Delsarte–Yudin bounds for 36 pure states on ℂP² with the long-range repulsion −r^(3/2)

N = 36 pure states of a system with 3 levels act as classical particles. Unit vectors x and y have the distance r = √(1 − |⟨x,y⟩|²). The energy E sums −r^(3/2) over all 630 pairs, and E₀ is its minimum.

Bounds are rounded outwards (lower ones down, upper ones up). Gaps come from the printed bounds.

With t = |⟨x,y⟩|², a pair has f(t) = −(1 − t)^(3/4). The zonal polynomials of ℂP² are P₁ = (3t − 1)/2, P₂ = (10t² − 8t + 1)/3, P₃ = (35t³ − 45t² + 15t − 1)/4, P₄ = (126t⁴ − 224t³ + 126t² − 24t + 1)/5, … By the addition theorem, each structure factor S_k = 1 + (1/18) Σ_pairs P_k(t) is a sum of squares. For h = Σ c_k P_k,
E = 648 c₀ − 18 h(1) + Σ_pairs (f − h) + 18 Σ_(k≥1) c_k S_k,
so E₀ ≥ 648 c₀ − 18 h(1) if h ≤ f and c₁, c₂, … ≥ 0.

Where should h touch f? The uniform moments are ⟨t^j⟩ = 1/3, 1/6, 1/10, 1/15, … If S₁ to S_m vanished, a particle's 35 partners would have Σ t^j = 36⟨t^j⟩ − 1 = 11, 5, 13/5, 7/5, … up to j = m. Rule m, the Gauss or Radau quadrature for these sums, puts w partners at each root t of a polynomial. As f's derivatives are nonnegative, its Hermite interpolant there is an h ≤ f. Each has c_k ≥ 0, and proves E₀ ≥ 18 Σ w f. The last column is the rule's own 1 + Σ w P_(m+1)(t), which no real configuration can make negative. All entries are calculated from the unrounded t and w.
m | polynomial | t (w) | f(t) | lower bound | S_(m+1)
1 | 35t − 11 | 11/35 (35) | −0.7535 | −474.74 | −5.1
2 | t(11t − 5) | 0 (10.8), 5/11 (24.2) | −1.000, −0.6347 | −470.876 | −2.9
3 | 15t² − 10t + 1 | 0.123 (19.08), 0.544 (15.92) | −0.9066, −0.5548 | −470.3558 | 0
The rule for m = 4 is the same. Rule 3 has S₅ = 3.5, S₆ = 0.25, S₇ = 0, S₈ = 1.6, S₉ = 0.96, and nothing negative up to k = 16, so by duality those degrees add nothing.

For an explicit h of degree 3, round the nodes to 0.12, 0.12, 0.54, 0.54 (doubled where h is tangent). Calculated unrounded and shown to 7 decimals, f's divided differences are
order 0: −0.9085776, −0.9085776, −0.5585581, −0.5585581
order 1: 0.7743559, 0.8333796, 0.9106926
order 2: 0.1405327, 0.1840786
order 3: 0.1036807
h = −0.9085776 + 0.7743559(t − 0.12) + 0.1405327(t − 0.12)² + 0.1036807(t − 0.12)²(t − 0.54)
= −1.0002828 + 0.755558t + 0.0596617t² + 0.1036807t³
= −0.7281184 + 0.5769972 P₁ + 0.0578896 P₂ + 0.0118492 P₃.
Here f − h = (t − 0.12)²(t − 0.54)² f⁽⁴⁾(ξ)/24 ≥ 0, h(1) = −0.081382 and E₀ ≥ −470.356.

The best of 1000 numerical descents has, numerically, the same distances around every particle. Its pairs lie at t = 0.059 (×18), 0.105 (×144), 0.126 (×72), 0.138 (×72), 0.202 (×36), 0.470 (×36), 0.527 (×144), 0.545 (×36), 0.597 (×72), where f = −0.9552, −0.9201, −0.9037, −0.8942, −0.8444, −0.6208, −0.5701, −0.5536, −0.5061 (at the unrounded t). Its verified energy gives −470.3558 ≤ E₀ ≤ −470.3427. Random positions average −458.18, so the correlation energy (the amount that the upper bound saves) is 12.16. Relative to the correlation energy, the gap is 36% at degree 1, 4.4% at 2 and 0.11% at 3.

Of the remaining gap of 0.0131, Σ (f − h) supplies 99.9% (all shares are uncertified, and from unrounded values). Here the trial's pairs are assigned to the relaxed optimum's nearest shell in t:
r | partners, relaxed | partners, trial | share of gap
0.675 | 15.9 | 16 | 67.5%
0.937 | 19.1 | 19 | 32.4%
The S_k supply 0.1%. Forbidding P_k at degree 3 adds the last column to the relative gap. A 0 means zero within the solvers' tolerance.
k | c_k | relaxed S_k | trial S_k | share of gap | loss
1 | 0.577 | 0 | 0 | 0% | 1000%
2 | 0.0580 | 0 | 0 | 0% | 36%
3 | 0.0120 | 0 | 3.4×10⁻⁵ | 0.1% | 4.3%

No slack term can exceed the gap, so a ground state has every r ≥ 0.35 (by interval bounds on the last f − h; the trial's least is 0.635) and S₁ ≤ 0.0131/(18c₁) ≤ 0.0013.